Frustrating spins 1/2 on a 12-site fragment of the triangular lattice

All 12 sites have spin s = 1/2. H = Σ J Sᵢ·Sⱼ over 16 bonds:
J = 1 on 1–2, 2–3, 2–7, 3–8, 4–5, 4–8, 5–6, 5–9, 8–10, 8–11, 10–12, 11–12
J = x on 1–7, 3–4, 6–9, 10–11
As x rises from 0, bound the first point x* at which the ground state's total spin changes.

Bounds are rounded outwards (lower ones down, upper ones up), and the intercepts and slopes of the states' lines are rounded up. Percentages come from the printed bounds.

Write H = A + xB. For x ≤ 0, Lieb–Mattis applies to the sublattices {1,3,4,6,7,9,10,11} and {2,5,8,12}, of spins 8×1/2 = 4 and 4×1/2 = 2, so S = 2. Let E be the lowest energy with S = 2, and F that of the other 6 sectors. Certified diagonalization (<0.1 s) gives, at x = 0:
S | multiplets | energy ≥ | slope ⟨B⟩ ≤
0 | 132 | −4.638 | 0.585
1 | 297 | −4.747 | 0.835
2 | 275 | −4.846 | 0.955
3 | 154 | −3.586 | 0.939
4 | 54 | −1.686 | 0.984
5 | 11 | 0.298 | 1.001
The one sector left out has energy ≥ 2.999.

Split B into solvable pieces:
  S₁·S₇ ≥ −(1/2)×(1/2 + 1) = −0.75; likewise S₆·S₉
  S₃·S₄ ≥ −(1/2)×(1/2 + 1) = −0.75
  S₁₀·S₁₁ ≥ −(1/2)×(1/2 + 1) = −0.75
So B ≥ −2×0.75 − 0.75 − 0.75 = −3. By Weyl, F ≥ −4.747 − 3x while E's state at x = 0 gives E ≤ −4.845 + 0.955x, so x* ≥ 0.098/3.955 ≥ 0.0247.

E and F are concave, so they lie above their chords and below their states' lines ⟨A⟩ + x⟨B⟩. The spin holds while one of E's lines is under F's chords, and has changed once one of F's lines is under E's chords. A coarse scan first finds the spin changed at x = 0.5, so start there.
x = 0.5: E ≥ −4.375 with line −4.839 + 0.93x, and F ≥ −4.41 (S = 0) with line −4.577 + 0.338x.
  −4.839 + 0.93x minus F's chord is −0.092 at 0 and 0.036 at 0.5, so x* ≥ 0.5×0.092/0.128 ≥ 0.359.
  −4.577 + 0.338x minus E's chord is 0.269 at 0 and −0.033 at 0.5, so x* ≤ 0.5×0.269/0.302 ≤ 0.446.
x = 0.4: E ≥ −4.468 with line −4.841 + 0.936x, and F ≥ −4.454 (S = 1) with line −4.69 + 0.594x.
  [0, 0.4] is safe: at worst, at 0.4, −4.467 < −4.454.
  −4.839 + 0.93x minus F's chord is −0.013 at 0.4 and 0.036 at 0.5, so x* ≥ 0.4 + 0.1×0.013/0.049 ≥ 0.426.
  −4.577 + 0.338x minus E's chord is 0.0262 at 0.4 and −0.033 at 0.5, so x* ≤ 0.4 + 0.1×0.0262/0.0592 ≤ 0.445.
x = 0.45: E ≥ −4.4209 with line −4.8406 + 0.9329x, and F ≥ −4.4265 (S = 0) with line −4.588 + 0.3591x.
  −4.8406 + 0.9329x minus F's chord is −0.01344 at 0.4 and 0.005705 at 0.45, so x* ≥ 0.4 + 0.05×0.01344/0.019145 ≥ 0.4351.
  −4.588 + 0.3591x minus E's chord is 0.02364 at 0.4 and −0.005505 at 0.45, so x* ≤ 0.4 + 0.05×0.02364/0.029145 ≤ 0.4406.
x = 0.438: E ≥ −4.4321 with line −4.8409 + 0.9336x, and F ≥ −4.4316 (S = 1) with line −4.677 + 0.5606x.
  [0.4, 0.438] is safe: at worst, at 0.438, −4.4319 < −4.4316.
  −4.8406 + 0.9329x minus F's chord is −0.0003898 at 0.438 and 0.005705 at 0.45, so x* ≥ 0.438 + 0.012×0.0003898/0.0060948 ≥ 0.4387.
  −4.677 + 0.5606x minus E's chord is 0.0006428 at 0.438 and −0.00383 at 0.45, so x* ≤ 0.438 + 0.012×0.0006428/0.0044728 ≤ 0.4398.

So 0.4387 ≤ x* ≤ 0.4398. The width is 0.25% of the lower end, and Weyl's bound reached 5.6% of that end. To first order in x, S = 0 would cross at (−4.638 + 4.846)/(0.955 − 0.585) ≈ 0.562. Classical spins start to cant near 0.500. Further diagonalization finds a ground state with S = 1 at x = 0.441; S = 0 at x = 0.5, 1 and 1.5; S = 0 or 1 (tied to rounding) at x = 2, 3, 5 and 10.